The fourth Pᵉ level of three bosons on a centre of charge 18, by projecting the repulsion

Three identical spinless bosons of unit mass and charge −1 move around a fixed charge Z = 18. In the continuum and in atomic units, H = Σᵢ(pᵢ²/2 − 18/rᵢ) + Σᵢ<ⱼ 1/rᵢⱼ. The sector Pᵉ has L = 1 and even parity, with multiplets at E₁ ≤ E₂ ≤ …. Enclose E₄.

Bounds and ranges are rounded outwards (lower ends down, upper ends up), with levels without repulsion and the blocks' levels rounded down. The shares kept and each step's gap come from the printed numbers.

Without repulsion the orbitals lie at −162/n², and Pᵉ begins with 1s2p3p at −220.5; 1s2p4p at −212.625; 1s2p5p at −208.98; 1s2p6p at −207; 1s2p7p at −205.807. So E₄ ≥ −207. As Z → ∞ the fourth level becomes 1s2p6p. The hydrogenic Slater integrals of 1s2p6p, in units of Z, are F⁰ = 59/243, G¹ = 112/2187 for 1s2p; F⁰ = 0.02748, G¹ = 0.001599 for 1s6p; F⁰ = 0.02576, F² = 0.002683, G⁰ = 7.900×10⁻⁴, G² = 0.001062 for 2p6p.

For a projector P on pair functions, Cauchy–Schwarz gives 1/r₁₂ ≥ P(P r₁₂ P)⁻¹P (Bazley). With a single function this replaces ⟨1/r₁₂⟩ by 1/⟨r₁₂⟩. At Z = 18 the three pairs of 1s2p6p Pᵉ are:
pair | number | ⟨1/r₁₂⟩ | ⟨r₁₂⟩ | share kept
1s2p P° | 1 | F⁰ + G¹/3 = 4.678 | 0.2838 | 75%
1s6p P° | 1 | F⁰ + G¹/3 = 0.5042 | 2.946 | 67%
2p6p Pᵉ | 1 | F⁰ − F²/5 − G⁰ + G²/5 = 0.4436 | 2.962 | 76%
Summed over pairs, that keeps 4.20 of a repulsion of 5.63.

Let P cover all pairs from 1s, 2p–6p, so that a boson outside this set feels no repulsion. Lower all omitted orbitals of each l to the first of them, written for instance ≥7p (Fox). This comparison Hamiltonian splits into blocks. The inner block, with all three in the set, has ten states, starting at −213.738, −207.097, −204.072 and −202.452. The others have infinitely degenerate levels. Here are the lowest few, one for each symmetry of the core, which is named by its largest component:
1s2p P° + ≥7p: −198.722 − 162/49 ≥ −202.029
1s + ≥3d, ≥3d: −162.000 − 162/9 − 162/9 ≥ −198.000
No such block undercuts −202.452, so E₄ ≥ −202.452.

Next we add hydrogenic shells or compact orbitals r^(l+j) exp(−14.4r), j = 0, 1, …, whose one-boson levels are also replaced by lower bounds. Compact (1,1) means one s and one p in all. At each step E₄ lies above the lesser of the two block columns, and below full CI in the same orbitals, all verified in interval arithmetic. Gaps are relative to 5.425, the best CI energy's rise above −207, and times leave out the integrals and the other moves.
step | added | states | inner block's fourth level | lowest other block | CI | gap | seconds | other moves tried, and their gaps
1 | 1s, 2p–6p | 10 | −202.452 | P° + ≥7p at −202.029 | −201.240 | 22% | 0.07 | –
2 | compact (1,1) | 30 | −202.025 | P° + ≥7p at −201.615 | −201.316 | 13% | 0.03 | 7p: 18%
3 | compact (2,2,1) | 112 | −201.835 | P° + ≥7p at −201.448 | −201.370 | 8.6% | 0.05 | 7p: 8.8%
4 | 7p | 148 | −201.799 | P° + ≥8p at −200.672 | −201.535 | 4.9% | 0.06 | compact (3,3,2,1): 6.6%; 3d: 8.5%
5 | compact (3,3,2,1) | 350 | −201.733 | P° + ≥8p at −200.625 | −201.547 | 3.4% | 0.2 | 8p: 4.4%; 3d: 4.8%
6 | compact (5,4,3,2) | 738 | −201.691 | P° + ≥8p at −200.596 | −201.556 | 2.5% | 0.2 | 8p: 3.0%; 3d: 3.3%
7 | compact (7,6,5,4,3) | 2538 | −201.647 | P° + ≥8p at −200.566 | −201.568 | 1.5% | 0.4 | 8p: 2.2%; 3d: 2.5%
8 | 8p | 2823 | −201.643 | P° + ≥9p at −200.034 | −201.573 | 1.3% | 0.5 | 3d: 1.4%
9 | 9p | 3126 | −201.641 | P° + ≥10p at −199.654 | −201.575 | 1.2% | 0.5 | 3d: 1.3%
Thus −201.641 ≤ E₄ ≤ −201.575, from step 9.

These diagnostics are uncertified, and use unrounded values. The last CI state's repulsion of 5.22 comes mainly from the pair symmetries below. The fourth column is the share that the projection misses in each step's own CI state. The last is how far the fourth inner level, whichever state that then is, falls if this symmetry's repulsion is dropped.
symmetry | pairs | repulsion | missed at steps 1–9 | fall
P° | 2.00 | 4.82 | 21%, 7.4%, 4.2%, 3.6%, 2.5%, 1.9%, 1.2%, 1.2%, 1.2% | 4.93
Pᵉ | 1.00 | 0.400 | 24%, 13%, 7.3%, 2.3%, 1.2%, 0.76%, 0.39%, 0.34%, 0.33% | 0.407
In all 0.059 is missed, 98% of it in P° pairs, against a last gap of 0.066. Traces aside, the CI state (in brackets, the inner block's) has 1.000 (1.000) s and 2.000 (2.000) p bosons, and in unscreened orbitals it includes 83% (84%) 1s2p6p, 11% (9.8%) 1s2p7p, 3.9% (3.8%) 1s2p5p and 0.86% (0.77%) 1s2p8p.

A core with L = 0 and even parity can't couple with a free boson to Pᵉ. The Pᵉ continuum starts at the lowest P° level of two bosons, which a separate calculation puts in [−197.979, −197.977]. So E₄ is bound by 3.596 to 3.664. Step 9's other eigenvalues put E₁ in [−212.714, −212.640], E₂ in [−206.212, −206.142] and E₃ in [−203.242, −203.176]. With the inner block's next level in place of its fourth, the lower bound on E₅ first clears −201.575 at step 3, with −201.448, and reaches −200.683 at step 9, which proves E₅ − E₄ ≥ 0.892.

Beyond first order, Δ = E₄ + (23/36)Z² − 0.31253Z lies in [−0.267, −0.200]. Projection and CI at other charges give:
Z = 6 (1s, 2p–8p, 3d–4d + 25 compact): E₄ in [−21.338, −21.326], Δ in [−0.214, −0.201]
Z = 10 (1s, 2p–9p, 3d + 25 compact): E₄ in [−60.994, −60.965], Δ in [−0.231, −0.201]